Two-dimensional He₂³⁺ at a bond length of 0.8 in a trap, odd in z: a lower bound from the local energy, built term by term

An electron moves in the xz plane around two fixed nuclei on the z axis: A, of charge 2, at z = −0.4, and B, of charge 2, at z = 0.4. Its distances are a from A, b from B and r from the origin. A harmonic trap of frequency 3 is centred on the origin. E is the lowest level that is odd in z. In atomic units, without the constant Coulomb energy between A and B,
  H = −∇²/2 + V, with V = −2/a − 2/b + 9r²/2.
A large variational calculation gives E ≈ −8.1511 (computed). The task is to prove a lower bound without a basis set.

Use the elliptic coordinates λ = 5(a + b)/4 and μ = 5(a − b)/4, and let p = λ² − μ², so that λ ≥ 1, −1 ≤ μ ≤ 1 and V = 18(−1 + λ² + μ²)/25 − 10λ/p. The lowest state is unique and has no nodes beyond those that its symmetry forces, so it is χ times a function of λ and μ that is even in μ, where χ = z. As ∇²χ = 0, ∇²(χf) = χΔf, where Δf = ∇²f + 2∇χ·∇f/χ. Then
  |∇λ|² = 25(λ² − 1)/(4p), |∇μ|² = 25(1 − μ²)/(4p), ∇λ·∇μ = 0, Δλ = 75λ/(4p) − 25/(2λp), Δμ = 25/(2μp) − 75μ/(4p).

The local energy of φ = χ exp(−S) is
  W = Hφ/φ = V + ΔS/2 − |∇S|²/2.
For any state ψ of this form, integration by parts gives ⟨ψ|H − W|ψ⟩ = ∫|∇ψ − ψ∇φ/φ|²/2 ≥ 0, so E ≥ inf W (Barta's inequality). Here S must be finite inside the region. It may have cusps, but no kink across a line, which would add a delta function to W. W is concave in the coefficients of S, so optimizing them is a convex problem with one constraint for each configuration, and only a few constraints are active. Adding a multiple of f to S changes W at the rate Δf/2 − ∇S·∇f. It can raise the best bound by at most its coefficient times the sum of these rates, weighted by the active constraints' Lagrange multipliers. Limits are for ε → 0⁺. Where W diverges, the constraint is that its leading coefficient is not negative, and the rates are those of that coefficient. The rates use the printed coefficients. Multipliers and optimized values are only computed. The multipliers add up to 1, apart from those where W diverges, and negligible ones are left out. “Proved” means that W ≥ the bound, with its denominators cleared, was verified rigorously for all configurations by Bernstein subdivision. Proved bounds are rounded down, and the gaps and their percentages come from the bounds and E as printed.

Start with S = αλ, for which
  W = −25α/(4λp) − 25α²(λ² − 1)/(8p) + 18(−1 + λ² + μ²)/25 + 5(15α − 16)λ/(8p).
With α = 3.2, E ≥ −19.6 is proved, which leaves a gap of 11 to the computed E.
At the optimum, the active constraints are:
  (1) λ = 2.4, μ = 1 (on the axis, 0.56 from B): W = −25α²/8 + 23875α/5712 − 66552/74375, multiplier 1
  (2) λ = 1 + ε, μ = 1 (at B): εW → 25α/16 − 5, multiplier 10
Constraint (1) lies on μ = 1, where
  W = −25α²/8 + 18λ²/25 − 25α/(4λ(λ² − 1)) + 5(15α − 16)λ/(8(λ² − 1)).

Each new term comes from a scan of simple ones, with constants sized from the variational wave function. Every candidate in turn is added, with all the coefficients roughly optimized, and one is picked by how much of the gap it closes, with a penalty for a long Δf. The other candidates shown are sampled afterwards, favouring those that gain, but leaving out any that beat it or nearly tie. Pairs of the candidates shown are tried too, though some may be skipped. A pair is kept only if it looks clearly better than those tried that include the term picked and have no tiny coefficient. The search also tries dropping a term that it added earlier, or changing any constant in it. These tries are reported only when they are adopted.

Round 1. About 35 candidates are tried for a term βf, including these:
  f = λ/(0.5 + λ), Δf = −25(2 − 3λ² − 2λ³)/(2λ(1 + 2λ)³(λ² − μ²)).
  f = μ²/λ, Δf = 75(2/λ − 3μ²/λ)/(4p).
  f = λ², Δf = 25(4λ² − 3)/(2p).
  f = μ⁴/λ, Δf = 125(4μ²/λ − 5μ⁴/λ)/(4p).
With all the coefficients optimized again:
  f | rates at (1), (2) | weighted sum | best β | bound
  λ/(0.5 + λ) | −1.1, 0.35 | 2.4 | 2.7 | −15.2
  μ²/λ | 2.7, −4.7 | −44 | −0.31 | −9.0
  λ² | −70, 3.1 | −39 | −0.24 | −15.8
  μ⁴/λ | 2.1, −7.8 | −76 | −0.17 | −10.8
Keep μ²/λ, so that S = αλ + βμ²/λ.
With β = −0.31 and α = 2.28, E ≥ −9.06 is proved, which leaves a gap of 0.91.
At the optimum, the active constraints are:
  (1) λ = 1.55, μ = 1 (on the axis, 0.22 from B): multiplier 0.64
  (2) λ = 1, μ = 0.87 (between A and B, 0.052 from B): multiplier 0.36
Constraint (2) lies on λ = 1, where
  W = 25β/4 + (36 − 625β²)μ²/50 + 5(5α + 20β − 16)/(8(1 − μ²)) − 175βμ²/(8(1 − μ²)).

Round 2. About 35 candidates are tried for a term γf, including these:
  f = ln(5 + λ²μ²), Δf = 25(15 + λ²μ²)/(2(5 + λ²μ²)²).
  f = ln(0.5 + λ), Δf = (−50/(λ(0.5 + λ)) + 75λ/(0.5 + λ) − 25(λ² − 1)/(0.5 + λ)²)/(4p).
  f = 1/λ, Δf = −25/(4λp).
  f = ln(λ), Δf = 25(2 − 1/λ²)/(4p).
One more from the sample is left out, because its weighted sum of rates is unreliable.
With all the coefficients optimized again:
  f | rates at (1), (2) | weighted sum | best γ | bound
  ln(5 + λ²μ²) | −4.3, 4.0 | −1.3 | −0.27 | −8.70
  ln(0.5 + λ) | −4.44, 8.57 | 0.24 | 0.095 | −9.00
  1/λ | 4.8, −13 | −1.6 | −0.031 | −8.98
  ln(λ) | −6.2, 13 | 0.71 | 0.053 | −8.99
Keep ln(5 + λ²μ²), so that S = αλ + βμ²/λ + γ ln(5 + λ²μ²).
With γ = −0.268, β = −0.27 and α = 2.4, E ≥ −8.74 is proved, which leaves a gap of 0.59.
At the optimum, the active constraints are:
  (1) λ = 1.6, μ = 1 (on the axis, 0.24 from B): multiplier 0.46
  (2) λ = 1, μ = 0.86 (between A and B, 0.056 from B): multiplier 0.4
  (3) λ = 2.3, μ = 0 (in the midplane): multiplier 0.14
Constraint (3) lies on μ = 0, where
  W = 25(3β − α)/(4λ³) − 25α²(λ² − 1)/(8λ²) + 5(15α − 16)/(8λ) + 18(λ² − 1)/25 + 15γ/4.

Round 3. About 35 candidates are tried for a term δf, including these:
  f = μ⁴, Δf = 25(5μ² − 6μ⁴)/p.
  f = μ², Δf = 25(3 − 4μ²)/(2p).
  f = λ².
  f = 1/λ², Δf = −25/(2λ⁴p).
  f = μ⁴/λ², Δf = 25(10μ²/λ² − μ⁴/λ⁴ − 12μ⁴/λ²)/(2p).
  f = ln(1 + λ²μ²), Δf = 25(3 + λ²μ²)/(2(1 + λ²μ²)²).
With all the coefficients optimized again:
  f | rates at (1), (2), (3) | weighted sum | best δ | bound
  μ⁴ | −8.0, 29, 0 | 7.9 | 0.0031 | −8.68
  μ² | −4.0, 6.9, 3.5 | 1.4 | 0.031 | −8.69
  λ² | −19, 24, −35 | −4.0 | −0.040 | −8.64
  1/λ² | 6.7, −24, 2.0 | −6.2 | −0.018 | −8.62
  μ⁴/λ² | 3.6, 15, 0 | 7.7 | 0.0030 | −8.68
  ln(1 + λ²μ²) | −11, 11, 19 | 2 | 0.074 | −8.64
Keep 1/λ², so that S = αλ + βμ²/λ + γ ln(5 + λ²μ²) + δ/λ².
With δ = −0.02, γ = −0.29, β = −0.266 and α = 2.373, E ≥ −8.63 is proved, which leaves a gap of 0.48.
At the optimum, the active constraints are:
  (1) λ = 1.256, μ = 1 (on the axis, 0.10 from B): multiplier 0.53
  (2) λ = 1, μ = 0.82 (between A and B, 0.072 from B): multiplier 0.32
  (3) λ = 2.2, μ = 0 (in the midplane): multiplier 0.15

Round 4. About 25 candidates are tried for a term ηf, including these:
  f = μ².
  f = 1/(4 + μ) + 1/(4 − μ), Δf = 300(21μ² − 16)/((λ² − μ²)(μ² − 16)³).
  f = λ/(0.5 + λ).
  f = 1/(0.5 + λ + μ) + 1/(0.5 + λ − μ), Δf = (50/(λ(0.5 + λ + μ)²) − 50/(μ(0.5 + λ + μ)²) + 75(μ − λ)/(0.5 + λ + μ)² + 50(λ² − μ²)/(0.5 + λ + μ)³ + 50/(λ(0.5 + λ − μ)²) + 50/(μ(0.5 + λ − μ)²) − 75(λ + μ)/(0.5 + λ − μ)² + 50(λ² − μ²)/(0.5 + λ − μ)³)/(4p).
With all the coefficients optimized again:
  f | rates at (1), (2), (3) | weighted sum | best η | bound
  μ² | −10.8, 11.3, 3.87 | −1.5 | −0.28 | −8.27
  1/(4 + μ) + 1/(4 − μ) | −0.38, 0.42, 0.12 | −0.049 | −5.7 | −8.36
  λ/(0.5 + λ) | −1.15, 2.12, −0.682 | −0.033 | no gain (meaning under about 1% of what is left to gain)
  1/(0.5 + λ + μ) + 1/(0.5 + λ − μ) | 13, 4.0, 3.1 | 8.6 | 0.0044 | −8.60
Keep μ², so that S = αλ + βμ²/λ + γ ln(5 + λ²μ²) + δ/λ² + ημ².
With η = −0.28, δ = −0.13, γ = −0.049, β = −0.03 and α = 2.313, E ≥ −8.271 is proved, which leaves a gap of 0.12.
At the optimum, the active constraints are:
  (1) λ = 1.066, μ = 0.89 (0.070 from B): multiplier 0.57
  (2) λ = 1.7, μ = 0.97 (0.29 from B): multiplier 0.34
  (3) λ = 1.9, μ = 0 (in the midplane): multiplier 0.09

Round 5. About 20 candidates are tried for a term ζf, including these:
  f = ln(0.5 + λ² − μ²), Δf = (100(λ² − μ² − λ⁴ + μ⁴)/(0.5 + λ² − μ²)² − 100(3 − 2λ² − 2μ²)/(0.5 + λ² − μ²))/(4p).
  f = μ⁴/λ².
  f = ln(2 − μ²), Δf = (50(4μ² − 3)/(2 − μ²) + 100(μ⁴ − μ²)/(2 − μ²)²)/(4p).
  f = 1/(2 + μ) + 1/(2 − μ), Δf = 150(5μ² − 4)/((λ² − μ²)(μ² − 4)³).
  f = 1/(0.5 + λ + μ) + 1/(0.5 + λ − μ).
With all the coefficients optimized again:
  f | rates at (1), (2), (3) | weighted sum | best ζ | bound
  ln(0.5 + λ² − μ²) | 0.23, −14, −8.2 | −5.4 | −0.0082 | −8.235
  μ⁴/λ² | 9.2, 3.6, 0 | 6.5 | 0.0067 | −8.225
  ln(2 − μ²) | −4.7, 1.8, −2.6 | −2.3 | −0.016 | −8.238
  1/(2 + μ) + 1/(2 − μ) | 1.7, −0.85, 1.3 | 0.80 | 0.050 | −8.235
  1/(0.5 + λ + μ) + 1/(0.5 + λ − μ) | 3.7, 8.9, 3.7 | 5.5 | 0.0085 | −8.230
Keep μ⁴/λ², so that S = αλ + βμ²/λ + γ ln(5 + λ²μ²) + δ/λ² + ημ² + ζμ⁴/λ².
With ζ = 0.007, η = −0.284, δ = −0.13, γ = −0.039, β = −0.0407 and α = 2.304, E ≥ −8.229 is proved, which leaves a gap of 0.078.

In all, S = 2.304λ − 0.0407μ²/λ − 0.039 ln(5 + λ²μ²) − 0.13/λ² − 0.284μ² + 0.007μ⁴/λ²
gives E ≥ −8.229. The gap is 0.68% of the first one. Optimized, all the terms give −8.225, and leaving out one that was added earlier would give:
  without μ²/λ: −8.243
  without ln(5 + λ²μ²): −8.232
  without 1/λ²: −8.67
  without μ²: −8.61